Which orbitals give the best lower bound from a few operators: 4 electrons in 3 orbitals of the singlet [C]1CO1 with its C1–O bond stretched to 1.50 Å

The singlet C₂H₂O (SMILES [C]1CO1, with its heavy atoms numbered from the left), with its C1–O bond stretched from 1.27 to 1.50 Å. Its heavy atoms lie in the xy plane. We keep 4 electrons in 3 localized RHF/6-31G* orbitals, and freeze the other 18. Filled in the mean field: 1 = sp(C1) + p(O), 2 = pz(O). Empty: 3 = σ*(C1–O).

Let a_p and b_p remove an up and a down electron from orbital p, and E_pq = a_p†a_q + b_p†b_q. Then H = Σ h_pq E_pq + ½ Σ (pq|rs) (E_pq E_rs − δ_qr E_ps) is defined by these rounded integrals, with h_pq = h_qp and (pq|rs) = (qp|rs) = (rs|pq). Any others are set to zero. That can drop small repulsion integrals. With that and the rounding, this H is only a model of the active space. Energies are in millihartree.
h11 = −2473, h22 = −2415, h33 = −1593, h13 = 330
(11|11) = 660, (11|22) = 606, (11|33) = 565, (22|22) = 699, (22|33) = 507, (33|33) = 623
(12|12) = 32, (13|13) = 124, (23|23) = 20
(11|13) = −99, (22|13) = −122, (33|13) = 7
(12|23) = −13

E₀ is the lowest energy of this finite-basis H for 4 electrons with total spin 0. ⟨H⟩ is linear in the moments γ_pq = ⟨E_pq⟩ and Γ(pq|rs) = ⟨E_pq E_rs⟩ − δ_qr γ_ps, the spin-free one- and two-electron reduced density matrices (RDMs). As H is real, we can take the state to be real, with γ_pq = γ_qp and Γ(pq|rs) = Γ(rs|pq) = Γ(qp|sr). Minimizing ⟨H⟩ over all values of the moments that meet a chosen set of necessary conditions is a semidefinite program, and gives a lower bound (the variational 2-RDM method, or bootstrap).

Our operators are the excitations E_pq, the triplet excitations M_pq = √6 b_p†a_q, the singlet pairs S_pq = b_q a_p + b_p a_q, the triplet pairs T_pq = √6 a_q a_p, the hole pairs S† and T†, and c_p = √2 a_p and c†. The square roots only clear fractions. Averaging a state over all directions of its spin leaves γ and Γ unchanged, so we always do so, for trial states too. Then γ and Γ determine the averages of our operators' products. Normal ordering gives
⟨E_pq†E_rs⟩ = δ_pr γ_qs + Γ(qp|rs)
⟨M_pq†M_rs⟩ = 3δ_pr γ_qs − Γ(qp|rs) − 2Γ(qs|rp)
⟨S_pq†S_rs⟩ = Γ(pr|qs) + Γ(ps|qr)
For holes, add 2δ_pq w_rs + 2δ_rs w_pq − δ_ps w_rq − δ_rq w_ps to each Γ(pq|rs), where w = δ − γ.

The N-representability conditions that we impose are:
- Sum rules, two for the number of electrons and one for the total spin: R = Σ γ_pp − 4, R_pq = Σ_r Γ(pq|rr) − 3γ_pq and V_pq = Σ_r Γ(pr|rq) are zero.
- Box bounds: 0 ≤ γ_pp ≤ 2, 0 ≤ Γ(pp|qq) ≤ 4, and any other γ is within ±1 and Γ within ±2.
- ⟨A†A⟩ ≥ 0 for each single operator A above.
- The square O†O has ⟨O†O⟩ ≥ 0 for every real combination O of the operators in a chosen basis, so that their moment matrix ⟨A†B⟩ is positive semidefinite. It has a block for each type of operator, and the constant 1 counts as type E. Complete blocks give the P (S, T), Q (S†, T†) and G (E, M) conditions. With only two holes, Q alone would already be exact.

This H is small enough to diagonalize, so we do that first. To make a trial state, we take the main kets of the exact lowest state, and optimize and round their amplitudes. This trial state, which we don't normalize, gives an upper bound. In its kets, pq creates the singlet pair a_p†b_q† + a_q†b_p†, and pp creates a_p†b_p†.
ψ = 200|11 22⟩ − 19|22 33⟩ − 3|11 33⟩ + 3|13 22⟩
Its energy is U ≈ −6068.778, and its correlation energy, counted from its first ket, is 11.8. The orbitals hold 1.98, 2.00 and 0.02 electrons. By the gap we mean U minus the lower bound, and by a gain or loss a rise or fall of the lower bound. We also solve with complete blocks beforehand, and use that bound and E₀ to judge our progress and decide when to stop.

We start with an empty basis. The bound is then −7029.

A complete block is the same condition in any orbitals, but a few operators are not, and nor are the box bounds. We add up to 9 operators in these orbitals, and then start again in atom-centred orbitals that span the same space. To set that budget, we made a first run in each set of orbitals, not shown here. Each could go past 9 operators while its gap was still large, but had to stop once it had 21 or more. They added 9 and 11 respectively. We took the smallest number, but at least 9. At each step we look for single operators or small groups that would rule out the current minimizer, and shortlist them, mainly by cheap estimates that use ψ. We try each candidate by solving again, and keep the one that raises the bound most per operator. Those that we show or work through are picked afterwards: the winner, and a sample that favours large gains and violations. Choices are made before rounding, and ties or very near ties are broken arbitrarily. Gains, losses and computed bounds follow from the rounded gaps, so a very small gain or loss shows as zero. Moments, matrix entries, weights and other diagnostics are each rounded from unrounded values, so they can disagree in the last digits, or show as zero when small. Numbers are computed in floating point unless they are called proved. Proved bounds are rounded outwards, and the windows between them come from the printed numbers, as do percentages. By the minimizer we mean the optimal moments, taken near their analytic centre if they aren't unique.

The dual solution is a certificate: it writes ⟨H⟩ as the bound plus nonnegative terms, such as weighted squares. A term's slack is its value in ψ, so the slacks add up to the gap and show where the bound, or ψ, falls short. In a tight certificate, an operator's square can therefore have a large weight only if the operator nearly annihilates ψ. A certificate's split into squares isn't unique, so squares that we quote in different places can come from different splits.

Step 1. The gap is 960. We try 22 candidates, and show 12.
Terms with most slack, taking at most one from each block: 212(2 + Γ(13|33)) has 423; 124(2 + Γ(13|13)) has 225.
(a) The minimizer has Γ(12|32) = 2 (0.00 in ψ; coefficient −26 in ⟨H⟩, counting every term with this moment), γ22 = 2, γ33 = 0, Γ(11|22) = 4, Γ(12|21) = −2, Γ(22|33) = 0 and Γ(23|32) = 0. For O = M12 + M23,
⟨O†O⟩ = [3γ22 − 2Γ(11|22) − Γ(12|21)] + [3γ33 − 2Γ(22|33) − Γ(23|32)] − 6Γ(12|32) = 0.00 + 0.00 − 12.00 = −12.00, against 0.1 in ψ.
Adding M12 and M23 would constrain Γ(12|32), whose box-bound term has slack 52. They gain 52. The new minimizer satisfies this square mainly by moving Γ(12|32) from 2 to 0.
(b) The minimizer has Γ(13|33) = −2 (0.00 in ψ; coefficient 14 in ⟨H⟩), γ11 = 2, γ13 = 0, Γ(11|33) = 0, Γ(13|31) = 0 and Γ(33|33) = 0. For O = M33 − 0.6 M31,
⟨O†O⟩ = [3γ33 − 3Γ(33|33)] + 0.36[3γ11 − 2Γ(11|33) − Γ(13|31)] − 1.2[3γ13 − 3Γ(13|33)] = 0.00 + 2.16 − 7.20 = −5.04, against 2.0 in ψ.
Adding M31 and M33 would constrain Γ(13|33), whose box-bound term has slack 423. They gain 239.
(c) The minimizer has Γ(13|13) = −2 (−0.19 in ψ; coefficient 124 in ⟨H⟩), Γ(11|11) = 2 and Γ(11|13) = 0. For O = S33 + 0.8 S13 + 0.4 S11,
⟨O†O⟩ = 2Γ(33|33) + 0.64[Γ(11|33) + Γ(13|31)] + 0.32Γ(11|11) + 3.2Γ(13|33) + 1.6Γ(13|13) + 1.28Γ(11|13) = 0.00 + 0.00 + 0.64 − 6.40 − 3.20 + 0.00 = −8.96, against 0.40 in ψ.
Adding S11, S13 and S33 would constrain Γ(13|33) and Γ(13|13), whose box-bound terms have slack 423 + 225 = 648. They gain 752.
Gains from other candidates: E13 and E33 → 424; E31 and E33 → 296; M12 and M21 → 64; M13 and M31 → 236; M13 and M33 → 424; S13 and S33 → 424; S11†, S22† and S33† → 340; S13† and S22† → 52; S13† and S33† → 254.
We keep S11, S13 and S33. To see why S33 and S11 go together, note that S33|22 33⟩ = S11|11 22⟩. These kets have amplitudes −19 and 200 in ψ, so they cancel in S33 + 0.095 S11. Its square averages to 0.00090 in ψ, against 0.037 for S33 alone. The new certificate has S11 in the square of S33 + 0.39 S13 + 0.13 S11, with weight 245, and its cross terms with S11 supply all of the coefficient 124 of Γ(13|13) in ⟨H⟩.

Step 2. The gap is 207.9. We try 22 candidates, and show 10.
Terms with most slack: 32(2 + Γ(12|12)) has 64; 26(2 − Γ(12|32)) has 52; 24(2 − Γ(13|22)) has 47.
(a) The minimizer has Γ(12|12) = −2 (0.00 in ψ; coefficient 32 in ⟨H⟩), γ11 = 2, γ22 = 1.98, Γ(11|22) = 3.96 and Γ(12|21) = −1.98. For O = M12 − M21,
⟨O†O⟩ = [3γ22 − 2Γ(11|22) − Γ(12|21)] + [3γ11 − 2Γ(11|22) − Γ(12|21)] + 6Γ(12|12) = 0.00 + 0.06 − 12.00 = −11.94, against 0.1 in ψ.
Adding M12 and M21 would constrain Γ(12|12), whose box-bound term has slack 64. They gain 63.9.
(b) The minimizer has Γ(12|32) = 2 (0.00 in ψ; coefficient −26 in ⟨H⟩), Γ(23|23) = −2 (−0.03 in ψ; coefficient 20 in ⟨H⟩), Γ(11|33) = 0.04, Γ(13|31) = −0.02, Γ(13|33) = 0.01, Γ(22|22) = 1.98 and Γ(33|33) = 0.02. For O = S13 − S22 − S33,
⟨O†O⟩ = [Γ(11|33) + Γ(13|31)] + 2Γ(22|22) + 2Γ(33|33) − 4Γ(12|32) − 4Γ(13|33) + 4Γ(23|23) = 0.02 + 3.96 + 0.04 − 8.00 − 0.04 − 8.00 = −12.02, against 3.9 in ψ.
Adding S22 would constrain Γ(12|12), Γ(12|32) and Γ(23|23), whose box-bound terms have slack 64 + 52 + 39 = 155. It gains 92.6.
Gains from other candidates: E12 and E21 → 63.9; E12, E21 and E23 → 159.9; M12, M21 and M23 → 159.7; M13 and M22 → 47.0; S12 and S23 → 47.4; S11†, S13† and S22† → 160.8; S12† and S23† → 47.0; S13† and S22† → 52.0.
We keep S22, which takes a singlet pair from pz(O).

In tables, O combines the new operators, and perhaps some already in the basis, so that its square has a negative average at the minimizer.

Step 3. The gap is 115.3. We try 22 candidates, and show 8.
Terms with most slack: the square of S11 + 0.93 S22 + 0.75 S33 + 0.07 S13 with weight 9.0 has 61; 24(2 − Γ(13|22)) has 47.
add | O | ⟨O†O⟩ | in ψ | gain
1, E13 | E13 − 0.5 | −0.38 | 0.24 | 38.0
E12, E21, E23 | E21 + 0.9 E12 − 0.4 E23 | −4.3 | 0.02 | 106.8
M12, M21 | M12 − M21 | −12 | 0.1 | 60.0
M12, M21, M32 | M12 − 0.9 M21 + 0.3 M32 | −12 | 0.6 | 105.0
M21, M23 | M21 + M23 | −4.4 | <0.01 | 52.4
S12, S23 | S23 − 0.6 S12 | −1.8 | 0.70 | 49.3
S11†, S22† | S11† + S22† | −7.9 | 0.05 | 60.0
S13†, S33† | S13† + 0.3 S33† | −0.38 | 0.32 | 36.8
We keep E12, E21 and E23. Since E12 puts an electron into the nearly full sp(C1) + p(O), it nearly annihilates ψ, and its square averages to only 0.018 there. The new certificate has E12 in the square of E12 − 0.2 E23 + 0.19 E21, with weight 77, and its cross terms with E12 supply 29 of the coefficient 32 of Γ(12|12) in ⟨H⟩.

If a square averages to −v at the minimizer, forcing it up to zero should raise the bound by about kv²/2, where k is its stiffness. A new operator often gains more than that, since it allows other squares too. One extra solve gives the stiffness of every square: 1/k = gᵀ(∇²Φ)⁻¹g, where g is the gradient of that average with respect to the independent moments, and Φ = −μ Σ log det is the interior-point solver's barrier, summed over the blocks and scalar inequalities, at the central path's point with μ = gap/200. These estimates can be a poor guide, so we leave them out at steps where box bounds account for much of the gap, and out of a step's table, or its set of worked examples, if that has an estimate far above the gap.

Step 4. The gap is 8.45. We try 22 candidates, and show 8.
Slack in each block or other part of the certificate, leaving out any that rounds to zero: single operators 2.8, E 1.5, S 4.2.
Terms with most slack: the square of S33 − 0.4 S13 + 0.2 S11 + … with weight 94 has 4.1; the square of E12 − 0.26 E23 + 0.25 E21 with weight 77 has 1.5; the square of S11† with weight 39 has 1.4.
(a) The minimizer has γ13 = 0.24 (0.03 in ψ; coefficient 660 in ⟨H⟩), Γ(13|31) = −0.052 (0.00 in ψ; coefficient 124 in ⟨H⟩) and γ33 = 0.052. For O = E13 − 0.2,
⟨O†O⟩ = [γ33 + Γ(13|31)] + 0.04 − 0.4γ13 = 0.000 + 0.040 − 0.096 = −0.056, against 0.048 in ψ.
Adding the constant and E13 would give the enlarged matrix the lowest eigenvalue −0.056, whose eigenvector's square has stiffness 2300, which suggests a gain of 3.6. They gain 3.37, though neither helps alone.
(b) The minimizer has Γ(13|13) = −0.32 (−0.19 in ψ; coefficient 124 in ⟨H⟩), γ11 = 2 (1.982 in ψ), Γ(11|11) = 2 and Γ(33|33) = 0.05. For O = S11† + 0.2 S33†,
⟨O†O⟩ = [4 − 4γ11 + 2Γ(11|11)] + 0.04[4 − 4γ33 + 2Γ(33|33)] + 0.8Γ(13|13) = 0.000 + 0.156 − 0.256 = −0.100, against 0.044 in ψ.
Adding S11† and S33† would give eigenvalue −0.10 and stiffness 970, so we expect 4.9. They gain 7.76.
Gains from other candidates: E13 and E22 → 3.59; E32 → 1.11; M13 and M22 → 2.65; M13 and M31 → 7.57; S11† and S13† → 0.97; T12 and T23 → 2.40.
We keep S11† and S33†. Note that S11†|22 33⟩ = S33†|11 22⟩. These kets have amplitudes −19 and 200 in ψ, so they cancel in S11† + 0.095 S33†. Its square averages to 0 in ψ, against 0.036 for S11† alone. The new certificate has S33† in the square of S11† + 0.1 S33†, with weight 178, and its cross terms with S33† supply 68 of the coefficient 124 of Γ(13|13) in ⟨H⟩.

With 9 operators added, the bound is −6069.464 and the gap is 0.686.

For a proof in whole numbers, we take the conditions that we chose, and leave out operators or split blocks wherever that loses little. We then search for whole numbers near their sum-of-squares certificate for 40⟨H⟩, by lattice reduction and simulated annealing, having found nothing good enough for 10⟨H⟩ or 20⟨H⟩. Each Gram matrix Z below is given by its lower triangle. It is positive semidefinite, since in Gaussian elimination every pivot is positive, and so Σ Z_AB ⟨A†B⟩ ≥ 0.

E23: 1525
E21: −1440 1489
E12: −578 604 281
Pivots: 1525, 129, 36

S13: 8698
S33: 2120 6336
S11: 0 544 51
S22: 29 200 18 7
Pivots: 8698, 5819, 0.15, 0.50

S11†: 7130
S33†: 696 68
Pivots: 7130, 0.06

Single squares, with |O|² = O†O: 2967|S23†|² + 5827|S13†|² + 5473|S12†|²
Sum rules: −46282 R + 4756 R11 − 9760 R13 + 14011 R22 + 3299 R33 − 5918 V11 + 1840 V13 − 45 V22 − 3647 V33
Subtract the averages of all these from 40⟨H⟩. For example, these coefficients of 40⟨H⟩ split as follows:
γ13: 26400 = −2880 (E) + 29280 (sum rules)
Γ(11|13): −7920 = −7920 (sum rules)
Γ(12|12): 1280 = 1208 (E) + 72 (S)
Γ(12|21): 1280 = 1770 (E) + 5473 (single squares) − 5963 (sum rules)
Γ(12|23): −1040 = −2880 (E) + 1840 (sum rules)
Γ(13|13): 4960 = 2176 (S) + 2784 (S†)
Γ(13|22): −9760 = −9760 (sum rules)
Γ(13|33): 560 = 8480 (S) − 7920 (sum rules)
Γ(23|23): 800 = 800 (S)
Γ(23|32): 800 = 1525 (E) + 2967 (single squares) − 3692 (sum rules)
The remainder is −242454 − 39γ11 − 126γ22 + 20Γ(11|33) + 3Γ(22|33), which by the box bounds is at least −242784.
So E₀ ≥ −242784/40. The computed bound was −6069.464, so this shorter proof gives up 0.136.

With the trial state, we have proved −6069.600 ≤ E₀ ≤ −6068.777, a window of 0.823, or 7.0% of ψ's correlation energy. Our earlier diagonalization gave E₀ ≈ −6068.787, so the lower bound is off by 0.813 and the upper by 0.010.

Now take atom-centred orbitals. In terms of the first set of orbitals χ, they are:
1 = sp(C1) ≈ 0.48χ1 + 0.88χ3
2 = p(O) ≈ 0.88χ1 − 0.48χ3
3 = pz(O) ≈ χ2
The integrals are rounded afresh, so E₀ may change a little:
h11 = −1519, h22 = −2547, h33 = −2415, h12 = −197
(11|11) = 662, (11|22) = 456, (11|33) = 426, (22|22) = 839, (22|33) = 686, (33|33) = 699
(12|12) = 15, (13|13) = 12, (23|23) = 41
(22|12) = −32, (33|12) = −23
(13|23) = −2

As before, we first diagonalize H, solve with complete blocks, and make a trial state:
ψ = 50|22 33⟩ + 32|12 33⟩ + 12|11 33⟩ − |11 22⟩
Its energy is U ≈ −6070.399, and its correlation energy, counted from the determinant of its most occupied natural orbitals, is 12.1. The orbitals hold 0.50, 1.50 and 2.00 electrons.

With the same starting basis, the bound is −6478.

Step 1. The gap is 408. We try 22 candidates, and show 13.
Terms with most slack: 64(2 − Γ(12|22)) has 84; 41(2 + Γ(23|23)) has 82; 382(1 − γ12) has 59.
(a) The minimizer has Γ(11|12) = −1 (0.16 in ψ; coefficient 0 in ⟨H⟩), γ11 = 0, γ12 = 1, γ22 = 2, Γ(11|11) = 0, Γ(11|22) = 0 and Γ(12|21) = 0. For O = S12† + 0.6 S11†,
⟨O†O⟩ = [2 − γ11 − γ22 + Γ(11|22) + Γ(12|21)] + 0.36[4 − 4γ11 + 2Γ(11|11)] + 1.2[2Γ(11|12) − 2γ12] = 0.00 + 1.44 − 4.80 = −3.36, against less than 0.01 in ψ.
Adding S11† and S12† would constrain γ12, whose box-bound term has slack 59. They gain 103.
(b) The minimizer has Γ(12|22) = 2 (0.68 in ψ; coefficient −64 in ⟨H⟩) and Γ(22|22) = 2 (1.07 in ψ). For O = M22 + 0.6 M12,
⟨O†O⟩ = [3γ22 − 3Γ(22|22)] + 0.36[3γ22 − 2Γ(11|22) − Γ(12|21)] − 3.6Γ(12|22) = 0.00 + 2.16 − 7.20 = −5.04, against 0.01 in ψ.
Adding M12 and M22 would constrain Γ(12|22), whose box-bound term has slack 84. They gain 117.
(c) For O = E21 − 0.5 E22,
⟨O†O⟩ = [γ11 + Γ(12|21)] + 0.25[γ22 + Γ(22|22)] − [γ12 + Γ(12|22)] = 0.00 + 1.00 − 3.00 = −2.00, against 0.05 in ψ.
Adding E21 and E22 would constrain Γ(12|22) and γ12, whose box-bound terms have slack 84 + 59 = 143. They gain 151.
Gains from other candidates: E12, E21 and E22 → 181; E23 and E32 → 82; M21 and M22 → 64; M23 and M31 → 8; M23 and M32 → 82; S11, S22 and S33 → 54; S12 and S22 → 117; S11†, S22† and S33† → 136; S12† and S22† → 64; c1† and c2† → 134.
We keep E21 and E22. The operator E22 − 1.8 E21 takes an electron from the antibonding combination of p(O) and sp(C1), φ2 − 1.8φ1 (where φ_p is orbital p), which holds only 0.017 electrons. So its square averages to only 0.10 in ψ, against 2.6 for E22 alone. The new certificate has E22 in the square of E21 − 0.32 E22, with weight 100, and its cross terms with E22 supply all of the coefficient −64 of Γ(12|22) in ⟨H⟩.

Step 2. The gap is 256.6. We try 22 candidates, and show 12.
Terms with most slack: 41(2 + Γ(23|23)) has 82; 318(1 − γ12) has 49; 15(2 + Γ(12|12)) has 34.
(a) The minimizer has Γ(23|23) = −2 (−0.01 in ψ; coefficient 41 in ⟨H⟩), γ22 = 1.82, γ33 = 2, Γ(22|22) = 1.64 and Γ(33|33) = 2. For O = S22† + S33†,
⟨O†O⟩ = [4 − 4γ22 + 2Γ(22|22)] + [4 − 4γ33 + 2Γ(33|33)] + 4Γ(23|23) = 0.00 + 0.00 − 8.00 = −8.00, against 0.10 in ψ.
Adding S22† and S33† would constrain Γ(23|23), whose box-bound term has slack 82. They gain 82.0.
(b) The minimizer has Γ(22|33) = 3.64 and Γ(23|32) = −1.82. For O = M23 − M32,
⟨O†O⟩ = [3γ33 − 2Γ(22|33) − Γ(23|32)] + [3γ22 − 2Γ(22|33) − Γ(23|32)] + 6Γ(23|23) = 0.54 + 0.00 − 12.00 = −11.46, against 1.5 in ψ.
Adding M23 and M32 would constrain Γ(23|23), whose box-bound term has slack 82. They gain 81.6.
(c) The minimizer has Γ(13|23) = 2 (0.01 in ψ; coefficient −4 in ⟨H⟩) and Γ(23|23) = −2 (−0.01 in ψ; coefficient 41 in ⟨H⟩). For A = M23, B = M31, C = M32 and D = M13,
⟨A†A⟩ = 3γ33 − 2Γ(22|33) − Γ(23|32) = 0.53
⟨A†B⟩ = −3Γ(13|23) = −6, ⟨B†B⟩ = 3γ11 − 2Γ(11|33) − Γ(13|31) = 0
⟨A†C⟩ = −3Γ(23|23) = 6, ⟨B†C⟩ = 3γ12 − 2Γ(12|33) − Γ(13|32) = 0, ⟨C†C⟩ = 3γ22 − 2Γ(22|33) − Γ(23|32) = 0
⟨A†D⟩ = −2Γ(12|33) − Γ(13|32) = −3, ⟨B†D⟩ = −3Γ(13|13) = 6, ⟨C†D⟩ = −3Γ(13|23) = −6, ⟨D†D⟩ = 3γ33 − 2Γ(11|33) − Γ(13|31) = 5.47
So O = A + B − C − 0.6D has ⟨O†O⟩ = −32, against 5.9 in ψ.
Adding M13, M23, M31 and M32 would constrain Γ(23|23), γ12, Γ(13|13), Γ(12|33) and Γ(13|23), whose box-bound terms have slack 82 + 49 + 24 + 15 + 8 = 178. They gain 186.3.
Gains from other candidates: the constant → 27.3; E11 and E12 → 90.6; E12 → 29.2; E13, E23 and E32 → 122.5; M23 and M31 → 8.0; M23, M31 and M32 → 89.6; S11† and S22† → 29.7; S11†, S22† and S33† → 135.6; S11† and S33† → 23.9.
We keep M13, M23, M31 and M32. The operator M13 + 1.8 M23 puts an electron into the bonding combination of sp(C1) and p(O), φ1 + 1.8φ2, which already holds 1.98 electrons. So its square averages to only 0.21 in ψ, against 4.5 for M13 alone. The new certificate has M13 in the square of M23 + 0.69 M13 − 0.04 M32 − 0.03 M31, with weight 102, and its cross terms with M13 supply all of the coefficient 12 of Γ(13|13) in ⟨H⟩.

Step 3. The gap is 70.3. We try 21 candidates, and show 7.
Slack by part: box bounds 34, single operators 18, E 5, M 13.
(a) The minimizer has Γ(12|12) = −2 (0.26 in ψ; coefficient 15 in ⟨H⟩), γ11 = 0.64, γ12 = 0.93, γ22 = 1.36, Γ(12|21) = 0.64, Γ(12|22) = 0.70 and Γ(22|22) = 0.72. For O = E21 + 0.7 E12 − 0.6 E22,
⟨O†O⟩ = [γ11 + Γ(12|21)] + 0.49[γ22 + Γ(12|21)] + 0.36[γ22 + Γ(22|22)] + 1.4Γ(12|12) − 1.2[γ12 + Γ(12|22)] − 0.84Γ(12|22) = 1.28 + 0.98 + 0.75 − 2.80 − 1.96 − 0.59 = −2.34, against 0.76 in ψ.
Adding E12 would constrain Γ(12|12), whose box-bound term has slack 34. It gains 34.9.
(b) The minimizer has Γ(11|11) = 0.00. For O = S11 + 0.8 S22,
⟨O†O⟩ = 2Γ(11|11) + 1.28Γ(22|22) + 3.2Γ(12|12) = 0.00 + 0.92 − 6.40 = −5.48, against 2.3 in ψ.
Adding S11 and S22 would constrain Γ(12|12), whose box-bound term has slack 34. They gain 29.6.
Gains from other candidates: M11, M12 and M21 → 67.5; M12 and M21 → 29.8; M12, M21 and M22 → 68.8; S11† and S22† → 29.8; S12† and S22† → 25.2.
We keep E12, which moves an electron from p(O) to sp(C1). The new certificate has E12 in the square of E21 − 0.82 E22 + 0.24 E12, with weight 32, and its cross terms with E12 supply all of the coefficient 15 of Γ(12|12) in ⟨H⟩.

Step 4. The gap is 35.4. We try 14 candidates, and show 8.
Slack by part: single operators 17.9, E 3.8, M 13.7.
(a) The minimizer has Γ(11|22) = 0.64 (0.44 in ψ), Γ(11|12) = 0.30 (0.16 in ψ; coefficient 0 in ⟨H⟩), Γ(12|21) = 0.63 (0.44 in ψ; coefficient 15 in ⟨H⟩), γ11 = 0.64 and Γ(11|11) = 0.00. For O = M21 + 0.4 M11,
⟨O†O⟩ = [3γ11 − 2Γ(11|22) − Γ(12|21)] + 0.16[3γ11 − 3Γ(11|11)] − 2.4Γ(11|12) = 0.01 + 0.31 − 0.72 = −0.40, against 0.001 in ψ.
Adding M11 and M21 would give eigenvalue −0.35 and stiffness 69, so we expect 4.2. They gain 26.3, though neither helps alone.
(b) The minimizer has γ12 = 0.931 (0.85 in ψ; coefficient −394 in ⟨H⟩), Γ(12|12) = 0.04 (0.26 in ψ; coefficient 15 in ⟨H⟩) and γ22 = 1.36. For O = E21 + 0.6 E12 − 1.4,
⟨O†O⟩ = [γ11 + Γ(12|21)] + 0.36[γ22 + Γ(12|21)] + 1.96 + 1.2Γ(12|12) − 4.48γ12 = 1.270 + 0.716 + 1.960 + 0.048 − 4.171 = −0.177, against 0.11 in ψ.
Adding the constant would give eigenvalue −0.051 and stiffness 170, so we expect 0.2. It gains 16.8.
(c) The minimizer has Γ(12|22) = 0.63 and Γ(22|22) = 0.73. For O = M21 − 0.4 M22,
⟨O†O⟩ = [3γ11 − 2Γ(11|22) − Γ(12|21)] + 0.16[3γ22 − 3Γ(22|22)] − 0.8[3γ12 − 3Γ(12|22)] = 0.01 + 0.30 − 0.72 = −0.41, against 0.001 in ψ.
Adding M21 and M22 would give eigenvalue −0.35 and stiffness 73, so we expect 4.5. They gain 27.0, though neither helps alone.
Gains from other candidates: E33 → 12.0; M12 and M21 → 0.0; S11 and S12 → 19.3; S12† and S22† → 27.0; S22† and S33† → 0.5.
We keep the constant.

Step 5. The gap is 18.59. We try 2 candidates.
Terms with most slack: the square of E22 + 0.35 E12 − 0.18 E21 − 1.6 with weight 327 has 7.6; the square of S22† with weight 21 has 2.5; the square of M21 with weight 13 has 2.5.
The off-diagonal moments that lower the minimizer's energy most, relative to ψ, are γ12 = 0.854 (0.846 in ψ; coefficient −394 in ⟨H⟩), Γ(12|12) = 0.07 (0.26 in ψ; coefficient 15 in ⟨H⟩) and Γ(23|23) = −0.026 (−0.005 in ψ; coefficient 41 in ⟨H⟩).
As a check, we then solve for each operator not yet in block E, with these gains: E11 → 0.36; E13 → 0.00; E23 → 0.00; E31 → 0.00; E32 → 0.00; E33 → 0.36.
The best of these is also the best of our candidates. We keep E11, which counts the electrons in sp(C1). The new certificate has E11 in the square of E11 + E21 + 0.09 E12 − 1.51 + …, with weight 125.

With 9 operators added, the bound is −6088.63 and the gap is 18.23.

For a proof in whole numbers, we take the conditions that we chose, and leave out operators or split blocks wherever that loses little. We then search for whole numbers near their sum-of-squares certificate for 4⟨H⟩, by lattice reduction and simulated annealing, having found nothing good enough for 2⟨H⟩. Each Gram matrix Z below is given by its lower triangle. It is positive semidefinite, since in Gaussian elimination every pivot is positive, and so Σ Z_AB ⟨A†B⟩ ≥ 0.

1: 4685
E22: −2273 1370
E21: −306 −207 494
E11: −575 69 312 258
E12: −924 473 30 82 191
Pivots: 4685, 267, 1.2, 2.3, 0.02

M32: 539
M31: −99 132
M23: −27 0 3
M13: 3 −8 1 1
Pivots: 539, 114, 1.4, 0.02

Single squares, with |O|² = O†O: 1414|S23†|²
Sum rules: −4211 R + 621 R11 − 576 R12 + 1065 R22 + 1349 R33 + 132 V11 − 212 V12 − 757 V22 + 49 V33
Subtract the averages of all these from 4⟨H⟩. For example, these coefficients of 4⟨H⟩ split as follows:
γ12: −1576 = −2710 (E) − 594 (M) + 1728 (sum rules)
Γ(12|12): 60 = 60 (E)
Γ(12|21): 60 = 685 (E) − 625 (sum rules)
Γ(12|22): −256 = 532 (E) − 788 (sum rules)
Γ(12|33): −184 = 392 (M) − 576 (sum rules)
Γ(13|31): 48 = −133 (M) + 181 (sum rules)
Γ(23|32): 164 = −542 (M) + 1414 (single squares) − 708 (sum rules)
The remainder is −24357 + 313Γ(11|11) + 2Γ(13|23) + 2Γ(23|23), which by the box bounds is at least −24365.
So E₀ ≥ −24365/4. The computed bound was −6088.63, so this shorter proof gives up 2.62.

With the trial state, we have proved −6091.25 ≤ E₀ ≤ −6070.39, a window of 20.86, or 1.7 times ψ's correlation energy. Our earlier diagonalization gave E₀ ≈ −6070.41, so the lower bound is off by 20.84 and the upper by 0.02.

Each set of orbitals has its own trial state, and complete blocks would leave them gaps of 0.009 and 0.007. So to compare them, we give how far each gap is above that:
operators added, at most | localized orbitals | atom-centred orbitals
0 | 960 | 408
2 | 960 | 256.6
4 | 115.3 | 256.6
5 | 115.3 | 256.6
7 | 8.44 | 35.4
9 | 0.677 | 18.22